Three qubits, and two modes with transverse coupling

With Pauli matrices X, Y, Z and untruncated oscillators a and b, in units of a's quantum,
H = Z₁ + Z₂ + Z₃ + a†a + 2b†b + (0.2(X₁ + X₃) − 0.4X₂)(a + a†) + 0.3(X₁ + X₂ + X₃)(b + b†).
Bound the ground energy E from below, by sums of squares and by constraints on the ground state's moments.

Bounds are rounded outwards (lower ones down, upper ones up). Gaps and percentages come from the printed numbers, unless stated otherwise.

H is real and commutes with Z₁Z₂Z₃(−1)^(a†a + b†b) and the relabelling (3 → 1, 1 → 3). A Ritz state with up to 8 quanta gives E ≤ −3.15669113, which is S ≈ 0.157 below the uncoupled level at −3.000. Dropping the squares A†A with A = 0.2(X₁ + X₃) − 0.4X₂ + a and 2A†A with A = 0.15(X₁ + X₂ + X₃) + b leaves −0.375 + Z₁ + Z₂ + Z₃ + 0.07(X₁X₂ + X₂X₃) − 0.17X₁X₃, so E ≥ −3.3850, a gap of 1.5 S.

Any other squares A†A may be dropped too, if what remains acts on the qubits alone. Letting A combine a, a†, b, b† and qubit operators of the same symmetry gives −3.1598, closing 99% of that gap. Further terms in A, the best pair first, with the runners-up in brackets:
Z₂a and Z₂a†: −3.15733, 99.7% closed (in their place, the pair with Z₂b would reach about −3.15814 and that with Z₁Z₂Z₃a −3.15865).

Pruned and rounded, such a certificate is H = R + Σ Qᵢⱼvᵢ†vⱼ, with Q positive semidefinite and given by its lower triangle:
v = (X₁ + X₃, i(Y₁ + Y₃), X₂, iY₂, a, a†, b, b†, Z₂a),
Q = [0.266; −0.246, 0.244; 0, 0.001, 0.563; 0.001, 0, −0.5, 0.473; 0.136, −0.068, −0.272, 0.128, 0.941; 0.064, −0.068, −0.128, 0.128, 0, 0.058; 0.228, −0.074, 0.229, −0.07, −0.002, −0.001, 1.966; 0.072, −0.074, 0.071, −0.07, 0.001, 0.002, 0, 0.034; 0, 0, 0, 0, 0, 0, 0, 0, 0.001].
Expanding reproduces H's terms with oscillators, for example:
X₁a: 0.136 + 0.064 = 0.2
X₂a: −0.272 − 0.128 = −0.4
X₁b: 0.228 + 0.072 = 0.3
X₂b: 0.229 + 0.071 = 0.3
a†a: 0.941 + 0.058 + 0.001 = 1
b†b: 1.966 + 0.034 = 2
iY₁a: 0.068 − 0.068 = 0
iY₂a: −0.128 + 0.128 = 0
iY₁b: 0.074 − 0.074 = 0
iY₂b: 0.07 − 0.07 = 0
What remains is R = −2.148 + 0.508(Z₁ + Z₃) − 0.532X₁X₃ − 0.488Y₁Y₃, whose lowest eigenvalue gives E ≥ −3.168. This short version closes 95% of the first gap.

Allowing every A that is linear in the oscillators is the same as minimizing ⟨H⟩ over moments of degree 2 with all ⟨A†A⟩ ≥ 0, and gives −3.156764. An eigenstate also has ⟨[H, O]⟩ = 0, which that optimum violates. Of the most violated cases, these four gain most, with shares from unrounded bounds:
[H, X₁X₂ab] = −0.3(X₁a + X₂a) + 0.4X₁b − 0.2X₂b − 0.3X₁X₂X₃a − 0.2X₁X₂X₃b − 3X₁X₂ab + 2i(X₁Y₂ab + Y₁X₂ab) has the mean 0.0012. Imposed alone, it closes under 1% of what is left.
[H, X₁X₂a²] = 0.8X₁a − 0.4X₂a − 0.4X₁X₂X₃a − 2X₁X₂a² + 2i(X₁Y₂a² + Y₁X₂a²) has the mean −0.0012. Imposed alone, it closes under 1% of what is left.
[H, X₁X₂b²] = −0.6(X₁b + X₂b) − 0.6X₁X₂X₃b − 4X₁X₂b² + 2i(X₁Y₂b² + Y₁X₂b²) has the mean −0.0012. Imposed alone, it closes under 1% of what is left.
[H, Z₁X₂a] = 0.4Z₁ − 0.2iY₁X₂ − 0.2Z₁X₂X₃ − Z₁X₂a + 2iZ₁Y₂a − 0.4i(Y₁X₂a² + Y₁X₂a†a) − 0.6i(Y₁X₂ab + Y₁X₂b†a) has the mean 5.9e-4. Imposed alone, it closes under 1% of what is left.
A ground state has ⟨O†[H, O]⟩ ≥ 0 as well, since O cannot lower its energy. The cases that limit the fourth moments are
O = a²: ⟨0.4(X₁a†²a + X₃a†²a) − 0.8X₂a†²a + 2a†²a²⟩ ≤ 0.
O = ab: ⟨0.3(X₁a†b†a + X₂a†b†a + X₃a†b†a) + 0.2(X₁a†b†b + X₃a†b†b) − 0.4X₂a†b†b + 3a†b†ab⟩ ≤ 0.
O = b²: ⟨0.6(X₁b†²b + X₂b†²b + X₃b†²b) + 4b†²b²⟩ ≤ 0.

In the table O runs over the products whose commutator fits the degree, and ⟨Oᵢ†[H, Oⱼ]⟩ is a positive matrix. A row keeps the bound from a subset of its constraints if that came out higher.
constraints | moments | lower bound | gap/S | time
degree 2: squares | 161 | −3.156764 | 4.6e-4 | 40 ms
and [H, O] | 161 | −3.156733 | 2.7e-4 | 40 ms
and O†[H, O] | 161 | −3.156733* | 2.7e-4 | 0.3 s
degree 4: squares alone | 723 | −3.156764 | 4.6e-4 | 1 s
and O†[H, O] for O = a², ab, b² | 723 | −3.15669161 | 3.1e-6 | 1 s
and [H, O] | 723 | −3.15669131 | 1.1e-6 | 2 s
and O†[H, O] | 723 | −3.15669131* | 1.1e-6 | 20 s
*Proved, but the solver was too inaccurate to tell whether these constraints give more.
Squares of degree 4 alone gain nothing, as their quartic terms cannot cancel. The solver's residuals are bounded with the ground state's ‖aᵏψ‖ ≤ 0.8ᵏ and ‖bᵏψ‖ ≤ 0.45ᵏ, which follow from taking those powers for O. Maximizing ⟨H⟩ under the last row's constraints gives E ≤ −3.1566844 with no trial state.

With ⟨H⟩ held below the Ritz bound, the sixth row encloses these moments of the equal mixture of ground states:
moment | first row's optimum (uncertified) | proved
⟨Z₁⟩ | −0.976 | [−0.9756, −0.9755]
⟨Z₂⟩ | −0.949 | [−0.9494, −0.9493]
⟨X₁a⟩ | −0.085 | [−0.0850, −0.0849]
⟨X₂a⟩ | 0.153 | [0.1530, 0.1531]
⟨X₁b⟩ | −0.083 | [−0.0825, −0.0824]
⟨X₂b⟩ | −0.074 | [−0.0743, −0.0742]
⟨a²⟩ | 0.095 | [0.0951, 0.0952]
⟨a†a⟩ | 0.040 | [0.0396, 0.0397]
⟨b†b⟩ | 0.019 | [0.0190, 0.0191]